Metropolis dynamics of the antiferromagnetic Ising chain in a field

Each site of an infinite chain has a spin + or −. A configuration's weight has a factor 1/2 for each pair of equal neighbours and 2 for each + spin. Each site flips at the rate min(1, new weight/old weight). Bound the generator's gap Δ in equilibrium.

All bounds are rounded outwards (lower ones down, upper ones up). The percentage width comes from the printed bounds, as does the percentage after “at least”, which is rounded down.

Minus the generator is H = Σhᵢ, where hᵢ flips site i (the dot), and is a projector times the sum g of its two rates:
context | + → − | − → + | g
+·+ | 1 | 1/2 | 3/2
+·− −·+ | 1/2 | 1 | 3/2
−·− | 1/8 | 1 | 9/8

Path coupling gives Δ ≥ κ if a one-site difference between two copies always heals faster, by κ, than it spreads. It spreads to a neighbour at the difference of that neighbour's two flip rates. The worst contexts, one for each net rate:
context | healing rate | spreading rates at offsets −1,1 | net
++·−− | 3/2 | 1/2, 0 | 1
−+·+− | 3/2 | 3/8, 3/8 | 3/4
++·+− | 3/2 | 1/2, 3/8 | 5/8
++·++ | 3/2 | 1/2, 1/2 | 1/2
+−·−+ | 9/8 | 1/2, 1/2 | 1/8
So Δ ≥ 1/8.

On 2 free sites (in parentheses) between fixed ones, the nonzero blocks of H are
+(++,+−,−+,−−)+: [[4,−2,−2,0], [−1,2,0,−1], [−1,0,2,−1], [0,−2,−2,4]]/2, eigenvalues 0, 1, 2, 3
+(++,+−,−+,−−)− (and 1 more with this spectrum): [[12,−4,−8,0], [−8,12,0,−4], [−4,0,5,−1], [0,−8,−8,16]]/8, characteristic polynomial x(32x³ − 180x² + 312x − 165), eigenvalues 0, 1.02, 1.80, 2.80
−(++,+−,−+,−−)−: [[8,−4,−4,0], [−8,9,0,−1], [−8,0,9,−1], [0,−8,−8,16]]/8, characteristic polynomial x(8x − 9)(8x² − 33x + 33), eigenvalues 0, 9/8, (33 − √33)/16, (33 + √33)/16

On 3 free sites, the slowest blocks of H are
+(+++,++−,+−+,+−−,−++,−+−,−−+,−−−)+: [[24,−8,−8,0,−8,0,0,0], [−4,16,0,−4,0,−8,0,0], [−4,0,12,−4,0,0,−4,0], [0,−8,−8,20,0,0,0,−4], [−4,0,0,0,16,−8,−4,0], [0,−4,0,0,−4,9,0,−1], [0,0,−8,0,−8,0,20,−4], [0,0,0,−8,0,−8,−8,24]]/8, characteristic polynomial x(2x − 3)(x − 3)(32x⁵ − 420x⁴ + 2084x³ − 4839x² + 5177x − 1971), eigenvalues 0, 0.835, 3/2, 2.07, 2.30, …
+(+++,++−,+−+,+−−,−++,−+−,−−+,−−−)− (and 1 more with this spectrum): [[20,−4,−8,0,−8,0,0,0], [−8,20,0,−4,0,−8,0,0], [−4,0,9,−1,0,0,−4,0], [0,−8,−8,20,0,0,0,−4], [−4,0,0,0,12,−4,−4,0], [0,−4,0,0,−8,13,0,−1], [0,0,−8,0,−8,0,17,−1], [0,0,0,−8,0,−8,−8,24]]/8, eigenvalues 0, 0.872, 1.42, 2.03, 2.23, …

A short certificate, checked exactly, is M = {h₁,h₂} + ΣᵢΣ_P aᵢ(P) g(P) Pᵢ ≥ 0, where h = Σg(P) P, with one projector P for each context:
context | g | a₁, a₂ | g − Σa
+·+ | 3/2 | 0.46, 0.46 | 0.58
+·− | 3/2 | 0.55, 0.37 | 0.58
−·+ | 3/2 | 0.37, 0.55 | 0.58
−·− | 9/8 | 0.27, 0.27 | 0.585
The anticommutators have total weight 1 at distance 1, as in H², and farther terms commute and have products ≥ 0. So the translates of M add up to at most H² − 0.58H, and Δ ≥ 0.58.

The transfer matrix on +, − is [[2,2], [4,1]]/2. From 2x² − 3x − 3 = 0 its top eigenvalue is (3 + √33)/4, with left vector (1, 0.5931) and right (1, 1.186). Unrounded, these give P(++) = 0.26853, P(+−) = 0.31851, P(−+) = 0.31851, P(−−) = 0.09445.

Upper bounds. A test function Σₓe^(ikx)uₓ gives Δ ≤ f/S, its Dirichlet form over its variance, per site. Below, [w] is 1 where the string w occurs and 0 elsewhere. For u = spin at k = π, f sums probability × rate × |change|² over one direction of each move that contributes: +(−→+)+ 0.246 × 1/2 × 4; +(−→+)− 0.0728 × 1 × 4; −(−→+) 0.0944 × 1 × 4. S is the Fourier sum of the covariances at all distances, and both come from unrounded values. The best few distinct bounds from each length of string, with k the best multiple of π/2 or π/3 for each u:
u | mean | covariance at distance 0, 1, … | k | S | f | Δ ≤
spin | 0.174 | 0.970, −0.304, 0.0955 | π | 1.857 | 1.161 | 0.626
[++] | 0.269 | 0.196, 0.0507, −0.0159 | 2π/3 | 0.1724 | 0.2685 | 1.56
[+−] | 0.319 | 0.217, −0.101, 0.0318 | π | 0.513 | 0.436 | 0.850
[+−+] | 0.246 | 0.185, −0.0604, 0.0425 | π | 0.4298 | 0.2942 | 0.685
[−+−] | 0.173 | 0.143, −0.0299, 0.0425 | π | 0.326 | 0.306 | 0.939
[+−+−] | 0.133 | 0.116, −0.0178, 0.0380, −0.0178 | π | 0.279 | 0.300 | 1.08
Optimizing u on 2, 3, 4, 7, 9 sites (2, 4, 8, 64, 256 parameters, 0.6 s) gives Δ ≤ 0.6251, 0.621698, 0.621672, 0.621670, 0.621670 at k = π.

Lower bounds. Let εₘ be the least nonzero level of m consecutive terms with the worst fixed boundary. Terms more than 1 apart commute, so their products are ≥ 0, and ‖h‖ ≤ 3/2. Squaring the block and adding its translates, as Knabe did, then gives Δ ≥ (mεₘ − 3/2)/(m − 1). Gosset and Mozgunov's weights j(m + 1 − j) on the terms give (28/27)(ε₆ − 9/56) at m = 6. More flexibly, a semidefinite program makes Σᵢⱼhᵢhⱼ/(m − |i − j|) − γΣhᵢ/m + Y⊗1 − 1⊗Y ≥ 0 on the block, where Y acts on the excited states of m − 1 terms, within each class of strings that they connect. Over all translates Y cancels and only distant products are missing, so H² ≥ γH and Δ ≥ γ.
m | largest matrix | εₘ ≥ | that boundary | Knabe | Gosset–Mozgunov | unknowns in Y | γ | seconds
2 | 4 | 1 | +…+ | 1/2 | 1/2 | 4 | 0.585 | 0.02
3 | 8 | 0.8349 | +…+ | 0.502 | 0.534 | 24 | 0.6193 | 0.02
4 | 16 | 0.7653 | +…+ | 0.5204 | 0.553 | 112 | 0.62138 | 0.04
5 | 32 | 0.7229 | +…+ | 0.528 | 0.556 | 480 | 0.621606 | 0.2
6 | 64 | 0.6976 | +…+ | 0.537 | 0.556 | 1984 | 0.621656 | 3
7 | 128 | 0.6804 | +…+ | 0.5438 | 0.5554 | – | not run | 0.04
8 | 256 | 0.6686 | +…+ | 0.549 | 0.553 | – | not run | 0.2

What mattered at m = 6. Each version of that inequality is limited by a worst block state (uncertified), whose products at distance 0, 1, … add up to about the best γ, in units of its energy. With Y = 0 it has 6, 18, 26, 26, 18, 6% of its energy on successive terms, whereas Y forces equal shares.
version | % of its energy in the leading contexts | products by distance | γ
Y = 0 | +·+: 43, +·−: 24, −·+: 24, −·−: 9 | 1.468, −0.930, 0.008, ≈0, ≈0, ≈0 | 0.545
no products beyond distance 1 | +·+: 40, +·−: 25, −·+: 25, −·−: 10 | 1.460, −0.854 | 0.605
full | +·+: 41.8, +·−: 24.5, −·+: 24.5, −·−: 9.2 | 1.466, −0.852, 0.008, ≈0, ≈0, ≈0 | 0.621656

So 0.621656 ≤ Δ ≤ 0.621670, a width of 0.0023% of the upper bound. The level ε₈ exceeds Δ by at least 7.5%.